Bounds on ground-state correlations in the attractive Hubbard model on the decorated diamond lattice at n = 1

Spin-½ electrons move on an infinite three-dimensional lattice with sites A, B, C, D, E and F in each cell. Each cell's bonds, with the far end's cell offset in brackets, are A–C, B–C, B–D, B–E, B–F, D–A(1,0,0), E–A(0,1,0), F–A(0,0,1). Coordination numbers are 4 for A and B, and 2 for C, D, E and F.

  H = −Σ_bonds t T_ij + Σ_sites (U/2) q_i²,

with T_ij = Σ_σ (c†_iσ c_jσ + h.c.) and q_i = n_i − 1. Here t = 1 and U = −4. There is n = 1 electron per site, and e is the ground-state energy per site. What can be proved about ⟨q(A000)²⟩ and ⟨S(A000)·S(C000)⟩, with S_i the spin at i, and about other local means, in any ground state averaged over the translations and point symmetries of H? Sites are named by position, so B100 is site B of cell (1,0,0).

Bounds and proved ranges are rounded outwards (lower ends down, upper ends up). Percentages and ratios come from the printed numbers.

Averaging also over spin rotations and the particle–hole symmetry changes none of the means bounded here. The state's expectation values (moments) have the given density, and obey four more kinds of constraint. Minimizing and maximizing a mean over all symmetric moments that do so is a semidefinite program, whose dual certifies the range.

Positivity: ⟨O†O⟩ ≥ 0 for every O on one bond, and for all linear combinations of the following. Operators are taken from windows: those of radius 0 to 4, counted in bonds, around the site C000 hold 1, 3, 9, 15 and 33 sites. The largest supplies c_i; b_i. That of radius 3 supplies S_i; {n_i, n_i²}; c_i c_i; c†_i c_j; c_i c_j; q_i c_j; S_i c_j; c†_i c_j c_j; S_i S_j; S_i b_j. Here a pair i, j is a bond; b_iσ = (2n_i,−σ − 1)c_iσ. Adjoints and all spin components are included. Positivity is also imposed for all O on the sites B000 C000 D000 E000. These involve 694 moments and give e ≥ −2.6851.

Energy: a ground state lies below every trial state. Uncorrelated sites, filled at random so as to minimize just the on-site terms, have energy −2. A BCS state (on-site pair amplitudes up to 0.40) gives e ≤ −2.5881. Separate rods holding 7/8 of the bonds, in matrix-product states of bond dimension 50, give e ≤ −2.5034. So the moments' energy is held below −2.5881.

Stationarity: ⟨[H, O]⟩ = 0 for every number-conserving O. A search among O of low degree gave 16 independent equations with no new moments, raising the bound to −2.6833. Examples follow. We write P_ij = c†_i↑ c†_i↓ c_j↓ c_j↑ + h.c., X_ij = Σ_σ (c†_iσ c_jσ + h.c.)(n_i,−σ − ½), Y_ij = Σ_σ (c†_iσ c_jσ + h.c.)(n_i,−σ − n_j,−σ)², S_ij = ½ c†_i σ c_j + h.c. (σ being the Pauli matrices) and R_kij = c†_k↑ c†_k↓ (c_i↓ c_j↑ + c_j↓ c_i↑) + h.c.
O = Σ_σ (n_i,−σ − ½) c†_iσ c_jσ − h.c., with i = A100, j = C100, gives after merging equivalent terms
  −1 + 2⟨q(A100)²⟩ + ⟨X(A100,B100)⟩ − ⟨q(A100) q(C100)⟩ + 4⟨S(A100)·S(C100)⟩ + 2⟨P(A100,C100)⟩ − 2⟨Y(A100,C100)⟩ − 1.5⟨q(A100) T(D000,C100)⟩ + 6⟨S(A100)·S(D000,C100)⟩ + 3⟨R(A100,D000,C100)⟩ = 0.
Without stationarity, the moments found at the lowest and highest ⟨q(A000)²⟩ make it −1.11 and 1.45.
O = Σ_σ (n_i,−σ − ½) c†_iσ c_jσ − h.c., with i = C100, j = A100, gives after merging equivalent terms
  −1 + 2⟨q(C100)²⟩ − ⟨q(A100) q(C100)⟩ + 4⟨S(A100)·S(C100)⟩ + 2⟨P(A100,C100)⟩ − 2⟨Y(A100,C100)⟩ + 3⟨X(D000,C100)⟩ − 0.5⟨q(C100) T(A100,B100)⟩ + 2⟨S(C100)·S(A100,B100)⟩ + ⟨R(C100,A100,B100)⟩ = 0.
Without stationarity, the moments found at the lowest and highest ⟨q(A000)²⟩ make it −0.41 and 0.89.

Stability: the state is a ground state of H − μN for some chemical potential μ, so ⟨O†[H − μN, O]⟩ ≥ 0. This is imposed for linear combinations of one-site operators from the window of radius 3. Particle–hole symmetry allows μ = 0, so they may add or remove particles. For Hermitian O it is the sum rule ⟨[O, [H, O]]⟩ ≥ 0:
  O = q(A000) gives 4⟨T(A000,C000)⟩ ≥ 0.

The table has the proved ranges as constraints are added, and then as some are weakened again.
constraints | ⟨q(A000)²⟩ | ⟨S(A000)·S(C000)⟩ | seconds
single bonds and energy | 0.201 to 0.987 | −0.5931 to 0.0074 | <0.1
positivity and energy | 0.512 to 0.882 | −0.0901 to −0.0187 | 8
+ stationarity | 0.577 to 0.790 | −0.0697 to −0.0312 | 9
+ stability | 0.595 to 0.790 | −0.0653 to −0.0320 | 9
no energy ceiling | 0.569 to 0.971 | −0.0697 to −0.0003 | 8
no energy ceiling and no stability | 0.000 to 1.000 | −0.2907 to 0.2500 | 6
For ⟨q(A000)²⟩, stationarity narrows the range by 42%, and stability then narrows it by 8.5%. With no ceiling it is 2.1 times as wide, and there stability cuts 60% of the range. For ⟨S(A000)·S(C000)⟩, stationarity narrows the range by 46%, and stability then narrows it by 14%. With no ceiling it is 2.1 times as wide, and there stability cuts 87% of the range.

With all constraints, the proved ranges are these, beside uncertified values.
mean | bonds apart | proved range | best trial state
⟨q(A000)²⟩ | 0 | 0.595 to 0.790 | 0.682
⟨q(C000)²⟩ | 0 | 0.744 to 0.883 | 0.821
⟨T(A000,C000)⟩ | 1 | 0.664 to 0.886 | 0.779
⟨S(A000)·S(C000)⟩ | 1 | −0.0653 to −0.0320 | −0.0568
⟨S(C000)·S(D000)⟩ | 2 | −0.034 to 0.027 | −0.003
⟨S(A000)·S(B000)⟩ | 2 | −0.085 to 0.070 | −0.001
⟨q(A000) q(C000)⟩ | 1 | −0.665 to 0.079 | −0.076
⟨q(C000) q(D000)⟩ | 2 | −0.249 to 0.733 | 0.004
⟨q(A000) q(B000)⟩ | 2 | −0.463 to 0.549 | 0.002
⟨P(A000,C000)⟩ | 1 | −0.027 to 0.447 | 0.318

The sign of the spin correlation is antiferromagnetic for ⟨S(A000)·S(C000)⟩, and left open for ⟨S(C000)·S(D000)⟩ and ⟨S(A000)·S(B000)⟩. The energy itself is known to 16% of the 0.5881 gained over the uncorrelated sites: −2.6833 ≤ e ≤ −2.5881.